Two bosons in a double well, in one dimension

Two bosons (ħ = m = 1) move in the continuum on the whole line, in the potential v(x) = −3/cosh²(x + 1) − 3/cosh²(x − 1). They have the softened dipolar repulsion w(r) = 2/(r² + 0.5625)^(3/2). E is the lowest level, and E′ the second level.

Bounds, including those on v, orbital energies and Onsager's cost, are rounded outwards (lower ones down, upper ones up). Gaps come from the printed numbers.

Cutting the line at ±26 with Neumann conditions can only lower E, and v ≥ −0.001 outside. With one or two particles out there, their repulsion dropped and the rest bounded as below, the energy is at least −2.631 − 0.001 = −2.632 or −2 × 0.001 = −0.002. So a lower bound for |x| < 26 holds on the whole line, up to −2.632.

Inside the cuts, orbitals 1 to 4 have energies of at least −2.631, −2.001, −0.838, −0.145. Dropping w gives E ≥ −2 × 2.631 = −5.262.

Onsager: w is positive definite, so the two particles with countercharges 0.6 and 0.6 at −1 and 1 have energy ≥ 0, self-terms included. In place of their repulsion, v gains 0.6w(|x + 1|) + 0.6w(|x − 1|), at a cost of ½(2 + 0.6² + 0.6²)w(0) + 0.36w(2) ≤ 6.522. The new levels inside the cuts give E ≥ −2 × 0.707 − 6.522 = −7.936, worse than dropping w.

A preliminary trial state gives E ≤ −4.29. Bazley's inequality w ≥ P[P(w + c)⁻¹P]⁻¹P − c holds for any projection P and shift c > 0. If P keeps the orbital products with energy under the cutoff −4.29 + c, all others stay at or above −4.29, and a finite matrix gives the bound. For the orbitals (1,1) alone, ⟨w⟩ ≈ 1.866 would become 1/1.0295 − 0.2 ≈ 0.771 at c = 0.2. The cutoff −4.09 keeps (1,1) and (1,2), where 1/(w + 0.2) ≈ [[1.029, 0], [0, 0.684]]. From unrounded entries and orbital energies, H becomes [[−4.4903, 0], [0, −3.3691]], which gives −4.491. The best trial state's main configurations in the first eight orbitals have these uncertified weights.
orbitals | energy | in that matrix's lowest state | in the best trial state
(1,1) | −2 × 2.631 = −5.262 | 1.0000 | 0.6452
(2,2) | −2 × 2.001 = −4.002 | left out | 0.2580
(1,3) | −2.631 − 0.838 = −3.469 | left out | 0.0929
(3,3) | −2 × 0.838 = −1.676 | left out | 0.0015
(2,4) | −2.001 − 0.145 = −2.146 | left out | 0.0006
all others | – | under 0.0005 | 0.0018

Rayleigh–Ritz with walls at ±26 gives upper bounds, and gaps are relative to w's effect, 0.967.
c | cutoff | Neumann states | lower | upper | gap | time
0.2 | −4.09 | 2 | −4.50 | −3.39 | 115% | 70 ms
1.5 | −2.79 | 5 | −4.303 | −4.282 | 2.2% | 60 ms
2 | −2.29 | 19 | −4.299 | −4.284 | 1.6% | 70 ms
3 | −1.29 | 51 | −4.2964 | −4.2927 | 0.38% | 0.11 s
5 | 0.71 | 272 | −4.29550 | −4.29460 | 0.093% | 0.31 s
7 | 2.71 | 715 | −4.29535 | −4.29507 | 0.029% | 1.2 s
So −4.29535 ≤ E ≤ −4.29507. Removing one particle leaves one particle in [−2.63084, −2.63083], costing 1.66423 to 1.66452.

The same method encloses the other states.
state | bound without w (inside the cuts) | main orbitals and weight | lower | upper | minus E
second level | −4.632 | (1,2), 55% | −3.1346 | −3.1314 | [1.16047, 1.16395]
third level | −4.002 | (1,3), 26% | −2.6654 | −2.6593 | [1.62967, 1.63605]

Other repulsions give:
w | E | E′ − E
0.2/(r² + 0.5625)^(3/2) | [−5.08706, −5.08671] | [0.68981, 0.69074]
0.5/(r² + 0.5625)^(3/2) | [−4.8692, −4.8679] | [0.7887, 0.7954]
1/(r² + 0.5625)^(3/2) | [−4.6058, −4.6043] | [0.9582, 0.9689]
3/(r² + 0.5625)^(3/2) | [−4.10295, −4.10282] | [1.20441, 1.20466]